Weighted clusters for the spin-1/2 J–Q model on the maple-leaf lattice, J = (1, 0.2, 0.4), Q = 5

Spins 1/2 sit on the infinite maple-leaf lattice (3⁴.6). Its 2D cell has six sites (A1 to A6), and A4(0,−1) is A4 shifted by (0,−1) cells. Each cell's 15 bonds form three symmetry classes:
class 1, J₁ = 1: A1–A2, A1–A5, A2–A5, A3–A4, A3–A6, A4–A6 (making triangles)
class 2, J₂ = 0.2: A1–A4(0,−1), A2–A6, A3–A5(−1,0) (making dimers)
class 3, J₃ = 0.4: A1–A3(1,0), A1–A6(0,−1), A2–A3, A2–A4(0,−1), A4–A5(−1,0), A5–A6 (making hexagons)
H = Σ J Sᵢ·Sⱼ − Q Σ R counts each bond once, with Q = 5 and ħ = 1. Each cell has a term R on the rings A1–A2–A5–A3(1,0), A1–A2–A6–A5, A1–A4(0,−1)–A2–A5, A1–A4(0,−1)–A3(0,−1)–A6(0,−1), A2–A3–A4–A6 and A3–A5(−1,0)–A4–A6. On a ring 1–2–3–4, R = Π₁₂Π₃₄ + Π₁₄Π₂₃, with the singlet projector Πᵢⱼ = 1/4 − Sᵢ·Sⱼ. Bound the ground-state energy per site, e.

Bounds are rounded outwards (lower ones down, upper ones up). Unless stated otherwise, gaps and percentages come from the printed numbers.

Let c₁, c₂, c₃ be the means of ⟨S·S⟩ over each class and r that of ⟨R⟩ over the rings. Then e = c₁ + 0.1 c₂ + 0.4 c₃ − 5r. One bond has S·S = −3/4, 1/4 at total spin 0, 1, with levels −0.75, 0.25 in class 1; −0.15, 0.05 in class 2; −0.3, 0.1 in class 3. R lies between 0 and 3/2. Term by term, e ≥ −0.75 − (1/2) × 0.15 − 0.3 − 7.5 = −8.6250.

Any state bounds e from above. These repeat a unit along the given cell vectors, perhaps with commuting or disjoint gates on top, so that interval arithmetic can evaluate them on the infinite lattice.
optimized unit | repeated by | e ≤
24 unentangled spins | (2,0) (1,2) | −1.7916
two 12-site clusters | (2,0) (1,2) | −3.2810
two 12-site clusters joined by five 4-site and one 2-site gate | (2,0) (1,2) | −3.2933

For Anderson's cluster bound, spread one cell's total couplings, 6 for c₁, 0.6 for c₂, 2.4 for c₃ and −30 for r, over the matching terms in a cluster, to make an operator W. Averaged over its symmetry copies, ⟨W⟩ = 6e in the ground state, so e ≥ λ/6 for its lowest eigenvalue λ. The weights can be tuned, and other terms added with weights that cancel over equivalent places, since neither changes that average. These are five of 46 clusters tried with tuned weights, each the best trade-off of bound and simplicity in its size range, except II, picked as a weaker contrast:
I, A1 with its five neighbours: A1, A3(1,0), A5, A2, A4(0,−1), A6(0,−1)
II, a class-1 triangle with three of its six neighbours: A1, A2, A5, A6, A3(1,0), A4(0,−1)
III, A1 with its five neighbours and two further sites: A1, A3(1,0), A5, A2, A4(0,−1), A6(0,−1), A4(1,0), A6
IV, A1 with its five neighbours and five further sites: A1, A3(1,0), A5, A2, A4(0,−1), A6(0,−1), A4(1,0), A3(0,−1), A6, A6(1,0), A3
V, A1 with its five neighbours and seven further sites: A1, A3(1,0), A5, A2, A4(0,−1), A6(0,−1), A4(1,0), A3(0,−1), A6, A6(1,0), A2(0,−1), A3, A5(−1,−1)

The table has certified lower bounds on e, with the number of free weights in brackets. The gap is from a row's best bound to the best trial state's energy, relative to 2.6683, that state's depth below the infinite-temperature energy −0.625.
cluster | sites | bonds by class | equal weights | tuned weights | added pair terms | added four-site terms | gap | seconds
I | 6 | 4+2+3 | −5.2953 | −4.0104 (7) | −3.9644 (8) | −3.9447 (11) | 24% | 0.1
II | 6 | 3+3+3 | −4.1298 | none free | none free | none free | 31% | <0.1
III | 8 | 5+3+5 | −4.1051 | −3.7834 (12) | −3.7719 (20) | −3.7401 (110) | 17% | 0.6
IV | 11 | 10+3+6 | −4.6027 | −3.6857 (20) | −3.6674 (43) | not run | 14% | 0.8
V | 13 | 10+5+8 | −4.2294 | −3.6368 (26) | −3.6175 (59) | not run | 12% | 7
On V, tuned weights close 63% of the gap from −4.2294 and added pair terms 2.1%.

Number the sites of III from 1 to 8. Each row's terms share its weight evenly.
for | terms | equal weight | mean in a ground state of that W | tuned weight
c₁ | 1–3 | 1.2 | −0.418 | 2.77
c₁ | 1–4 | 1.2 | −0.334 | −0.97
c₁ | 2–7 | 1.2 | −0.578 | 2.3
c₁ | 3–4 | 1.2 | 0.003 | −0.48
c₁ | 5–6 | 1.2 | −0.513 | 2.38
c₂ | 1–5 | 0.2 | −0.064 | 1.35
c₂ | 2–3 | 0.2 | −0.207 | 3.15
c₂ | 4–8 | 0.2 | −0.343 | −3.9
c₃ | 1–2 | 0.48 | −0.077 | −1.02
c₃ | 1–6 | 0.48 | −0.066 | 6.62
c₃ | 3–7 | 0.48 | 0.113 | 6.43
c₃ | 3–8 | 0.48 | −0.328 | −3.72
c₃ | 4–5 | 0.48 | −0.298 | −5.91
r | 1–4–3–2 | −10 | 0.528 | −9.01
r | 1–5–4–3 | −10 | 0.634 | −10.02
r | 1–4–8–3 | −10 | 1.036 | −10.97
Equal weights let r be 0.528 on 1–4–3–2 but 1.036 on the equivalent 1–4–8–3. Tuning gives these two terms the weights −9.0 and −11, and both means become 0.692 in a mixture of the tuned W's lowest states. For total Sᶻ = 0, 1, 2, 3, 4, W's lowest levels are −22.7011, −22.7011, −22.5574, −6.2494, 2.2500. With these rounded weights, interval Cholesky factorization proves W ≥ −22.7012, so e ≥ −3.7836. The table's −3.7834 comes from a separate certificate, with the weights tuned to seven decimals.

That optimum still tells apart operators that the lattice makes equivalent. Added terms equalize the sets (a), (b) and (c) in turn, each the best of up to four tried, using five of the eight further free weights.
set | added terms | mean just before its turn | weight
(a) | S·S on 1–7 | 0.123 | 0.62
(a) | S·S on 4–6 | 0.028 | −0.62
(b) | S·S on 2–5 | 0.107 | −1.52
(b) | S·S on 2–8 | 0.140 | 0.09
(b) | S·S on 5–8 | 0.145 | 1.43
(c) | S·S on 1–8 | 0.013 | 0.3
(c) | S·S on 2–4 | 0.008 | −1.46
(c) | S·S on 3–5 | 0.016 | 1.16
The 16 earlier weights are now 3.62, −1.96, 2.34, −0.28, 2.28, 3.3, 0.93, −3.63, −3.56, 6.5, 6.51, −3.55, −3.5, −11.25, −7.97, −10.78. With this rounding, W ≥ −22.6415, so e ≥ −3.7736, a gain of 0.01. With unrounded weights, the three steps bring 53%, 39% and 8% of the gain. The table's −3.7719 comes from a separate certificate, with all 20 free weights tuned to seven decimals.

The best lower bound is the table's entry for V with added pair terms, whose certificate isn't printed. So −3.6175 ≤ e ≤ −3.2933, which is 1.5017 to 1.8259 below the unentangled state's −1.7916. Diagonalizing 18 sites with periods (1,3) (1,0) gives an uncertified −3.5526.
uncertified mean | optimum of cluster V | best trial state | difference × coefficient in e
c₁ | −0.2392 | −0.2453 | −0.0061
c₂ | −0.2480 | −0.2304 | 0.0018
c₃ | −0.1183 | −0.0761 | 0.0169
r | 0.6612 | 0.5989 | 0.3115
The last column adds up to 0.3241, which differs from cluster V's gap of 0.3242 owing to rounding.

Retuning cluster V, without added terms, at other values of Q gives these bounds, beside its uncertified means:
Q | e ≥ | c₁ | c₂ | c₃ | r
2 | −1.6440 | −0.24 | −0.23 | −0.14 | 0.66
3 | −2.3077 | −0.24 | −0.24 | −0.13 | 0.66
4 | −2.9721 | −0.24 | −0.24 | −0.12 | 0.66
6 | −4.3017 | −0.24 | −0.25 | −0.12 | 0.66
7 | −4.9667 | −0.24 | −0.25 | −0.12 | 0.67
9 | −6.2968 | −0.24 | −0.25 | −0.12 | 0.67
Used as a trial state at another Q, the original ground state has energy e + (−r)(Q − 5), which can't be below that row's bound. Since e ≤ −3.2933, Q = 9 gives r ≤ (−6.2968 + 3.2933)/(−4) ≤ 0.751 and Q = 2 gives r ≥ (−1.6440 + 3.2933)/3 ≥ 0.549.